Moment hierarchy for the spin-3/2 Heisenberg model on the hexagonal pyrochlore lattice, J = (1, 1)

Spins 3/2 sit on the infinite hexagonal pyrochlore lattice (corner-sharing tetrahedra on the sites of hexagonal diamond). Its 3D cell has eight sites (A1 to A6, B1, B2), and A2(1,1,0) is A2 shifted by (1,1,0) cells. Each cell's 24 bonds form two symmetry classes:
class 1, J₁ = 1: A1–A2, A1–A2(1,1,0), A1–A3, A1–A3(1,0,0), A2–A3, A2–A3(0,−1,0), A4–A5, A4–A5(0,1,0), A4–A6, A4–A6(1,1,0), A5–A6, A5–A6(1,0,0) (making sheets)
class 2, J₂ = 1: A1–B1(1,0,0), A1–B2, A2–B1(0,−1,0), A2–B2, A3–B1, A3–B2, A4–B1, A4–B2(0,1,1), A5–B1, A5–B2(0,0,1), A6–B1, A6–B2(−1,0,1) (making a connected net)
H = Σ J Sᵢ·Sⱼ counts each bond once, with ħ = 1. Bound the ground-state energy per site, e.

Bounds and proved ranges are rounded outwards (lower ends down, upper ends up), and a tiny safety margin can shift even round values. Gaps and percentages come from the printed numbers.

Let c₁, c₂ be the means of ⟨S·S⟩ over each class. Then e = 1.5 c₁ + 1.5 c₂. Adding angular momenta shows 3c₁ + 3c₂ ≥ −15/2 on a tetrahedron (A1, A2, A3, B2). Multiplying by 0.5 gives e ≥ −3.7500.

Any state bounds e from above. These repeat a unit along the given cell vectors, perhaps with commuting or disjoint gates on top, so that interval arithmetic can evaluate them on the infinite lattice.
optimized unit | repeated by | e ≤
eight unentangled spins | (1,0,0) (0,1,0) (0,0,1) | −2.25 + 10⁻⁶
eight spins with 24 commuting gates exp(−iθSᶻSᶻ), one a bond, in local axes | (1,0,0) (0,1,0) (0,0,1) | −2.7716
two 8-site clusters | (1,2,0) (1,0,0) (0,0,1) | −2.6384
two 8-site clusters joined by eight 2-site gates | (1,2,0) (1,0,0) (0,0,1) | −2.8675

The matrix ⟨P†Q⟩ over any list of operators is positive semidefinite in every state. A ground state averaged over symmetries keeps its energy, so entries can be equated under translations and 24 point operations, and many vanish or coincide by spin symmetries and time reversal. Optimizing over the remaining entries, or moments, is a semidefinite program, whose dual certificate is verified in interval arithmetic. Lists are centred on A1 and B1, with 1 included, and reach is the sum of an operator's sites' distances from the centre, in bonds. For example, with A1, A2, B2 as sites 0 to 2, the matrix's real part, summed over components, includes
P \ Q | S₀ | S₁ | S₂ | iS₀×S₁ | iS₀×S₂
S₀ | 15/4 | c₁ | c₂ | −c₁ | −c₂
S₁ | c₁ | 15/4 | c₂ | c₁ | 0
S₂ | c₂ | c₂ | 15/4 | 0 | c₂
iS₀×S₁ | −c₁ | c₁ | 0 | 225/16 − c₁ − ⟨(S₀·S₁)²⟩ | (15/4)c₂ − Re⟨(S₀·S₁)(S₀·S₂)⟩
iS₀×S₂ | −c₂ | 0 | c₂ | (15/4)c₂ − Re⟨(S₀·S₁)(S₀·S₂)⟩ | 225/16 − c₂ − ⟨(S₀·S₂)²⟩

rung | operators added (how many at each centre) | moments | e ≥ | relative gap to −2.8675 | uncertified c₁, c₂ | seconds
1 | Sᵢ to reach 1 (7+7) | 8 | −3.7501 | 31% | −1.25, −1.25 | <0.1
2 | Sᵢ to reach 3 (73+73) | 117 | −3.7501 | 31% | −1.25, −1.25 | <0.1
3 | Sᵢ·Sⱼ on bonds to reach 3 (30+30) | 207 | −3.7501 | 31% | −1.25, −1.25 | <0.1
4 | Sᵢ×Sⱼ on bonds to reach 3 (30+30) | 359 | −3.2761 | 14% | −1.09, −1.09 | 0.2
5 | rank-2 SᵢSⱼ on bonds to reach 3 (30+30) | 359 | −3.2761 | 14% | −1.09, −1.09 | 0.3
6 | products of spins two steps apart to reach 2 (81+81) | 796 | −3.2608 | 14% | −1.09, −1.09 | 0.7
7 | three-spin products to reach 2 (60+60) | 1307 | −3.2464 | 13% | −1.08, −1.08 | 1
8 | Sᵢ·Sⱼ on bonds to reach 5 (102+102); products of spins two steps apart to reach 3 (189+189); three-spin products to reach 3 (140+140) | 4435 | −3.1265* | 9.0% | −1.04, −1.04 | 23
Rank 2 is the symmetric traceless part of the tensor product, and pairs two steps apart get all three products. Three-spin products live on connected triples, as Sᵢ(Sⱼ·Sₖ) and Sᵢ·(Sⱼ×Sₖ). A * marks a valid bound from a solve that stopped short. Here and below, a list inherits the bound of any list that it contains, where that is higher than its own solve gave.

Starting from rung 7's −3.2464, each group of operators is either dropped or extended by one shell, and the extensions' gains were used to choose rung 8:
operators | e ≥ if dropped | next reach (how many) | moments | e ≥ if extended
Sᵢ | −3.2981 | 4 (155+159) | 2409 | −3.2462
Sᵢ·Sⱼ on bonds | −3.2638 | 4 (48+48) | 1469 | −3.2461
Sᵢ×Sⱼ on bonds | −3.3013 | 4 (48+48) | 1626 | −3.2464
rank-2 SᵢSⱼ on bonds | −3.2467 | 4 (48+48) | 1788 | −3.2464
products of spins two steps apart | −3.2663 | 3 (189+189) | 2461 | −3.2437
three-spin products | −3.2608 | 3 (140+140) | 2472 | −3.1284
Dropping Sᵢ×Sⱼ on bonds costs most, 0.0549 or 14% of that rung's gap. Of the extensions that were run, that of three-spin products gains most, 0.118 or 31% of that rung's gap.

Rung 8 raises the −3.7500 worked out above to −3.1265, with a separate certificate that isn't printed. So −3.1265 ≤ e ≤ −2.8675, which is 0.6175 to 0.8765 below the unentangled state's −2.25. Minimizing and maximizing a mean under rung 7 and e ≤ −2.8675 bounds it too.
symmetry-averaged mean | rung 8, uncertified | best trial state | proved range
c₁ | −1.042 | −0.936 | −1.456 to −0.411
c₂ | −1.042 | −0.976 | −1.501 to −0.456
S·S on A1–A6(1,0,0) (2 steps) | 0.279 | not run | −2.320 to 2.246
S·S on A1–B1 (2 steps) | 0.279 | not run | −1.092 to 1.393
S·S on A1–A5 (3 steps) | −0.097 | not run | −1.773 to 1.569
S·S on A1–A1(0,1,0) (3 steps) | −0.105 | not run | ≥ −3.184
S·S on A1–A6(1,1,0) (4 steps) | 0.099 | not run | not run

At other values of J₂, rung 7 and a state with commuting gates, its repeating unit and angles chosen afresh for each row, give these bounds, beside the rung's uncertified means:
J₂ | e ≥ | e ≤ | relative gap | c₁ | c₂ | S·S on A1–A6(1,0,0)
0.25 | −2.3623 | −2.0271 | 17% | −1.49 | −0.34 | 0.04
0.5 | −2.5513 | −2.1829 | 17% | −1.37 | −0.67 | 0.11
0.75 | −2.8598 | −2.4403 | 17% | −1.19 | −0.96 | 0.23
1.25 | −3.6639 | −3.1306 | 17% | −1.01 | −1.14 | 0.35
1.5 | −4.1069 | −3.5506 | 16% | −0.90 | −1.22 | 0.43
2 | −5.1183 | −4.6133 | 11% | −0.40 | −1.50 | 0.71